Three electrons in a harmonic trap with a barrier, in one dimension

Three electrons (ħ = m = 1) move in the continuum on the whole line, in the potential v(x) = 0.5x² + 3 exp(−(x − 1)²). They have the softened Coulomb repulsion w(r) = 0.5/√(r² + 0.0625). E is the lowest doublet, and E′ the lowest quartet.

Bounds, including those on v, orbital energies and Onsager's cost, are rounded outwards (lower ones down, upper ones up). Gaps come from the printed numbers.

Cutting the line at ±5 with Neumann conditions can only lower E, and v ≥ 12.500 outside. With one, two or three electrons out there, their repulsion dropped and the rest bounded as below, the energy is at least 3.279 + 12.500 = 15.779, 1.190 + 2 × 12.500 = 26.190 or 3 × 12.500 = 37.500. So a lower bound for |x| < 5 holds on the whole line, up to 15.779.

Inside the cuts, orbitals 1 to 6 have energies of at least 1.190, 2.639, 3.683, 4.228, 5.202, 6.087. Dropping w gives E ≥ 2 × 1.190 + 2.639 = 5.019.

Onsager: w is positive definite, so the three electrons with countercharges 0.6, 1 and 0.6 at −1.75, −0.75 and 0.25 have energy ≥ 0, self-terms included. In place of their repulsion, v gains 0.6w(|x + 1.75|) + w(|x + 0.75|) + 0.6w(|x − 0.25|), at a cost of ½(3 + 0.6² + 1² + 0.6²)w(0) + 1.2w(1) + 0.36w(2) ≤ 5.392. The new levels inside the cuts give E ≥ 2 × 3.070 + 4.041 − 5.392 = 4.789, worse than dropping w.

A preliminary trial state gives E ≤ 6.98. Bazley's inequality w ≥ P[P(w + c)⁻¹P]⁻¹P − c holds for any projection P and shift c > 0. If P keeps the orbital products with energy under the cutoff 6.98 + 3c, all others stay at or above 6.98, and a finite matrix gives the bound. Projected singly, the pairs in the orbitals (1,1,2), even or odd under exchange, would trade means for harmonic means:
pair | number | ⟨w⟩ | 1/⟨1/(w + 0.15)⟩ − 0.15
(1,1) even | 1 | 0.964 | 0.727
(1,2) odd | 1.5 | 0.678 − 0.239 ≈ 0.439 | 0.377
(1,2) even | 0.5 | 0.678 + 0.239 ≈ 0.917 | 0.674
First order is about 5.019 + 0.964 + 1.5 × 0.439 + 0.5 × 0.917 ≈ 7.100. The cutoff 7.43 keeps four doublets and gives 6.657. The best trial state's main configurations in the first eight orbitals have these uncertified weights.
orbitals | energy | in that matrix's lowest state | in the best trial state
(1,1,2) | 2 × 1.190 + 2.639 = 5.019 | 0.9863 | 0.9307
(1,1,3) | 2 × 1.190 + 3.683 = 6.063 | 0.0061 | 0.0195
(1,2,3) | 1.190 + 2.639 + 3.683 = 7.512 | left out | 0.0167
(1,1,4) | 2 × 1.190 + 4.228 = 6.608 | 0.0076 | 0.0167
(1,1,5) | 2 × 1.190 + 5.202 = 7.582 | left out | 0.0064
(1,2,4) | 1.190 + 2.639 + 4.228 = 8.057 | left out | 0.0056
(1,2,6) | 1.190 + 2.639 + 6.087 = 9.916 | left out | 0.0005
all others | – | under 0.0005 | 0.0039

Rayleigh–Ritz with walls at ±5 gives upper bounds, and gaps are relative to w's effect, 1.95.
c | cutoff | Neumann states | lower | upper | gap | time
0.15 | 7.43 | 4 | 6.65 | 7.07 | 22% | 20 ms
0.7 | 9.08 | 14 | 6.86 | 7.00 | 7.2% | 30 ms
1.5 | 11.48 | 37 | 6.922 | 6.978 | 2.9% | 30 ms
3 | 15.98 | 147 | 6.951 | 6.971 | 1.0% | 40 ms
7 | 27.98 | 937 | 6.9635 | 6.9670 | 0.18% | 0.41 s
At the fixed cutoff 15.98, c = 0.15 gives 6.899, c = 1.5 gives 6.940, c = 3 gives 6.951 and c = 3.3 gives only the omitted states' 15.98 − 3 × 3.3 = 6.08. Altogether 6.9635 ≤ E ≤ 6.9670.

The same method encloses the other state.
state | bound without w (inside the cuts) | main orbitals and weight | lower | upper | minus E
lowest quartet | 7.512 | (1,2,3), 92% | 8.46595 | 8.46616 | [1.49895, 1.50266]

Other repulsions give:
w | E | E′ − E
0.05/√(r² + 0.0625) | [5.22701, 5.22717] | [2.38809, 2.38828]
0.125/√(r² + 0.0625) | [5.53185, 5.53266] | [2.23208, 2.23296]
0.25/√(r² + 0.0625) | [6.0261, 6.0289] | [1.97744, 1.98044]
0.75/√(r² + 0.0625) | [7.807, 7.818] | [1.08227, 1.09408]